A strict-correlation bound on the ground state of six electrons hopping on 7 sites in a row

A finite lattice model has six spin-½ electrons, at most two per site. The sites are at A 0, B 1, C 2, D 3, E 4, F 5, G 6. The Coulomb pair energy 36/r is rounded to w = 36, 18, 12, 9, 7, 6 at distances r = 1, 2, 3, 4, 5, 6. A pair on one site has w = 110. An attraction −w to E (−110 on the site itself) gives the rounded site energies v = A −9, B −12, C −18, D −36, E −110, F −36, G −18. With n_i counting the particles on site i, the Hamiltonian is Ĥ = T + Σ v_i n_i + W, where W is the total repulsion and T hops with amplitude −t = −15 along the bonds AB, BC, CD, DE, EF, FG. E₀ is its lowest eigenvalue.

Bounds are rounded outwards (lower ones down, upper ones up). Gaps come from the printed numbers.

The pair energies are
    A   B   C   D   E   F   G
A 110  36  18  12   9   7   6
B     110  36  18  12   9   7
C         110  36  18  12   9
D             110  36  18  12
E                 110  36  18
F                     110  36
G                         110

Upper bounds. Without hopping, the best configuration (list of occupied sites) is ABDEFG, with repulsion 272 and site energy −221, so E₀ ≤ 51. A trial vector from diagonalizing 1225 states of least |S_z| gives E₀ ≤ −11.37, with ⟨n⟩ = A 0.95, B 0.72, C 0.50, D 0.70, E 1.38, F 0.75, G 0.98 (rounding makes them total 5.98). Gaps are relative to the 62.37 that hopping gains.

Lower bounds. For any potential u, Ĥ = (T + Σ (v_i + u_i) n_i) + (W − Σ u_i n_i). The first part describes free fermions, and is at least the sum of its lowest filled levels, which are rounded down here. The second is classical, and is at least its minimum over the 357 configurations.
1. Take u = 0. The filled levels sum to −2·115.81 − 2·46.02 − 2·41.21 = −406.08. The classical minimum is 269, at ABCEFG. So E₀ ≥ −137.08 (gap 202%).
2. Take u = −v, which leaves bare hopping. The filled levels sum to −2·27.72 − 2·21.22 − 2·11.49 = −120.86. The classical minimum is 272 − 221 = 51, at ABDEFG. So E₀ ≥ −69.86 (gap 94%).
3. Take the mean field of the trial occupations, Σ_{j≠i} w_ij ⟨n_j⟩ + 55⟨n_i⟩, rounded and shifted: u = (0, 16, 19, 37, 53, 39, 10). The filled levels sum to −2·64.22 − 2·23.99 − 2·17.26 = −210.94. The classical minimum is 272 − 155 = 117, at ABDEFG. So E₀ ≥ −93.94 (gap 132%).
4. Maximize over u, which is Kohn–Sham theory with the strictly correlated functional, and round: u = (0, 14, 25, 28, 94, 27, 6). The filled levels sum to −2·37.29 − 2·24.95 − 2·19.92 = −164.32. The classical minimum is 336 − 233 = 103, at ABCEEG (tied with ABCEFG, ABDEFG and ACDEFG). So E₀ ≥ −61.32 (gap 80%).

Before u is rounded, mixtures of the free ground states and of the classical minima share one density, A 1.00, B 0.76, C 0.37, D 0.87, E 1.07, F 0.93, G 1.00 (uncertified). The determinant of the filled levels is itself a trial state, with energy at most 42.3. The gap of 49.95 has two sources: the trial vector lies 27.70 above step 4's sum of levels and 22.25 above its classical minimum. Eight of the vector's likeliest configurations are
configuration | repulsion W | Σu | W − Σu above its minimum | probability
ABDEFG | 272 | 169 | 0 | 0.238
ACDEFG | 283 | 180 | 0 | 0.128
ABDEEG | 351 | 236 | 12 | 0.093
ABCEFG | 269 | 166 | 0 | 0.060
ABEEFG | 361 | 235 | 23 | 0.057
ABCEEG | 336 | 233 | 0 | 0.057
ACEEFG | 360 | 246 | 11 | 0.051
ACDEEG | 365 | 247 | 15 | 0.040

Changing the hopping, with u optimized anew and each gap relative to that hopping's gain:
t | E₀ ≥, with u = 0 | E₀ ≥, best u | E₀ ≤ | gap
1 | −95.3 | 44.20 | 50.23 | 783%
2 | −95.9 | 37.02 | 48.20 | 399%
8 | −108.3 | −7.96 | 25.46 | 131%
15 | −137.1 | −61.32 | −11.37 | 80%
20 | −163.9 | −99.69 | −41.63 | 63%
80 | −597.8 | −569.50 | −482.49 | 16%